Making a bootstrap see the offset charge of a circuit of four Josephson junctions on three islands

Superconducting islands 1, 2 and 3 and the ground, 0, are joined by the junctions 1–0, 1–2 (flux phase π), 2–0 and 3–0. A junction of the default area, 1, has capacitance C and Josephson energy 0.25, in units of e²/2C. A further capacitance C joins each of 1–2 and 2–3. H = 4(n − g)ᵀc⁻¹(n − g) + V, where c is the capacitance matrix in units of C, nⱼ = −i ∂/∂φⱼ counts Cooper pairs, with no cut-off, the offset charges are g = (0.5, 0.5, 0.25), and
  V = −0.25 cos φ₁ − 0.25 cos φ₂ − 0.25 cos φ₃ + 0.25 cos(φ₁ − φ₂).
Bound the ground energy E₀.

Bounds, including those on the charging energy, ε and the shift, are rounded outwards (lower ones down, upper ones up). Gaps and percentages come from the printed numbers.

Here c = [3, −2, 0; −2, 4, −1; 0, −1, 2], so the charging energy at g = 0 is (28n₁² + 32n₁n₂ + 16n₁n₃ + 24n₂² + 24n₂n₃ + 32n₃²)/13. With the offsets it is (28n₁² + 32n₁n₂ + 16n₁n₃ + 24n₂² + 24n₂n₃ + 32n₃² − 48n₁ − 46n₂ − 36n₃ + 28)/13. With uⱼ = exp(iφⱼ), n − g has the same commutators as n, so squares alone can't prove more than the ground energy at g = 0. But charges are integers, which makes each of these products P nonnegative:
  n₁(n₁ − 1), n₂(n₂ − 1), n₃(n₃ − 1), (n₁ + n₂ − 1)(n₁ + n₂ − 2), (n₁ + n₃)(n₁ + n₃ − 1), (n₂ + n₃)(n₂ + n₃ − 1), (n₁ − n₃)(n₁ − n₃ − 1), (n₁ − n₂)(n₁ − n₂ − 1), (n₂ − n₃)(n₂ − n₃ − 1), (n₁ + n₂ + n₃ − 1)(n₁ + n₂ + n₃ − 2)

Subtracting
  0.9n₁(n₁ − 1) + 0.3n₂(n₂ − 1) + 0.7n₃(n₃ − 1) + 0.2(n₁ + n₂ + n₃ − 1)(n₁ + n₂ + n₃ − 2)
leaves the charging energy (137n₁² + 268n₁n₂ + 108n₁n₃ + 175n₂² + 188n₂n₃ + 203n₃² − 285n₁ − 343n₂ − 191n₃ + 228)/130, which is at least 0.4284 for all real n. Its offset can only raise the energy, so E₀ ≥ 0.4284 + min ε, where ε is the local energy of any exp F under (137n₁² + 268n₁n₂ + 108n₁n₃ + 175n₂² + 188n₂n₃ + 203n₃²)/130 + V. Take
  F = 0.16 cos φ₁ + 0.15 cos φ₂ + 0.14 cos φ₃ − 0.36 cos(φ₁ − φ₂)
  ∂₁F = −0.16 sin φ₁ + 0.36 sin(φ₁ − φ₂)
  ∂₂F = −0.15 sin φ₂ − 0.36 sin(φ₁ − φ₂)
  ∂₃F = −0.14 sin φ₃
  ε = (−171259 − 167320 cos φ₁ − 121544 cos φ₂ − 81600 cos φ₃ + 35072 cos 2φ₁ + 64320 cos(φ₁ + φ₂) + 24192 cos(φ₁ + φ₃) − 24192 cos(φ₁ − φ₃) + 268880 cos(φ₁ − φ₂) + 39375 cos 2φ₂ + 39480 cos(φ₂ + φ₃) − 39480 cos(φ₂ − φ₃) + 39788 cos 2φ₃ − 3456 cos(2φ₁ − φ₂) + 40320 cos(φ₁ − φ₂ + φ₃) − 40320 cos(φ₁ − φ₂ − φ₃) − 44280 cos(φ₁ − 2φ₂) + 57024 cos(2φ₁ − 2φ₂))/2600000
A sum of squares proves ε ≥ −0.21, so E₀ ≥ 0.2184. On the charge states (0, 1, 0), (0, 1, 1), (0, 2, 0), (1, 0, 0), (1, 0, 1), (1, 1, 0),
  H = [6/13, −0.125, −0.125, 0.125, 0, −0.125; −0.125, 2, 0, 0, 0.125, 0; −0.125, 0, 32/13, 0, 0, 0.125; 0.125, 0, 0, 8/13, −0.125, −0.125; 0, 0.125, 0, −0.125, 20/13, 0; −0.125, 0, 0.125, −0.125, 0, 18/13],
and the vector (1, 0.08, 0.06, −0.52, −0.06, 0.05) gives E₀ ≤ 0.373.

Level L imposes ⟨O†O⟩ ≥ 0 on products of up to L of V's exponentials, or up to L − 1 and one charge, and ⟨O†PO⟩ ≥ 0 on products of up to L − 1. The duals are checked exactly. The gap is the distance to the best upper bound, relative to the shift E₀(g) − E₀(0) ≈ 0.414.

L | free moments | lower bound without P | with P | gap | seconds
1 | 38 | −0.11 | 0.25 | 0.26 | 0.05
2 | 340 | −0.05775 | 0.35579 | 0.0014 | 9

A trial state with all |nⱼ| ≤ 9 gives E₀ ≤ 0.35637. At g = 0, the last bound without P and a similar trial state put E₀(0) in [−0.05775, −0.05751], so the shift lies in [0.41330, 0.41412]. At level 2 the heaviest term with P is about 0.75 O†PO, with P = n₃(n₃ − 1) and O ≈ 1 + 0.1u₂⁻¹ − 0.1u₁u₂⁻¹, rounded to tenths and without any smaller terms.

kept at level 2 (selected cases) | lower bound | part of the full gain
no P | −0.0578 | 0%
only ⟨P⟩ ≥ 0 | 0.3126 | 89.6%
only single islands' P | 0.3406 | 96.3%
only P = n₁(n₁ − 1) | 0.2058 | 63.7%
only P = n₂(n₂ − 1) | 0.1517 | 50.7%
only P = n₃(n₃ − 1) | 0.0646 | 29.6%
only P = (n₁ + n₂ − 1)(n₁ + n₂ − 2) | −0.0578 | 0%
only P = (n₁ + n₃)(n₁ + n₃ − 1) | −0.0097 | 11.6%
only P = (n₂ + n₃)(n₂ + n₃ − 1) | 0.0014 | 14.3%
only P = (n₁ + n₂ + n₃ − 1)(n₁ + n₂ + n₃ − 2) | 0.0216 | 19.2%
everything | 0.3557 | 100%

The last optimum without P has ⟨n⟩ = g, and its least ⟨P⟩ is ⟨n₁(n₁ − 1)⟩ = −0.24, which no integer charge allows.

As the first offset varies, with the products P shifted to follow it:

g₁ | E₀, from level 2 and a trial state
0 | [0.30912, 0.30983]
0.2 | [0.21850, 0.21908]
0.4 | [0.27897, 0.27955]
0.6 | [0.42858, 0.42933]
0.8 | [0.4748, 0.4762]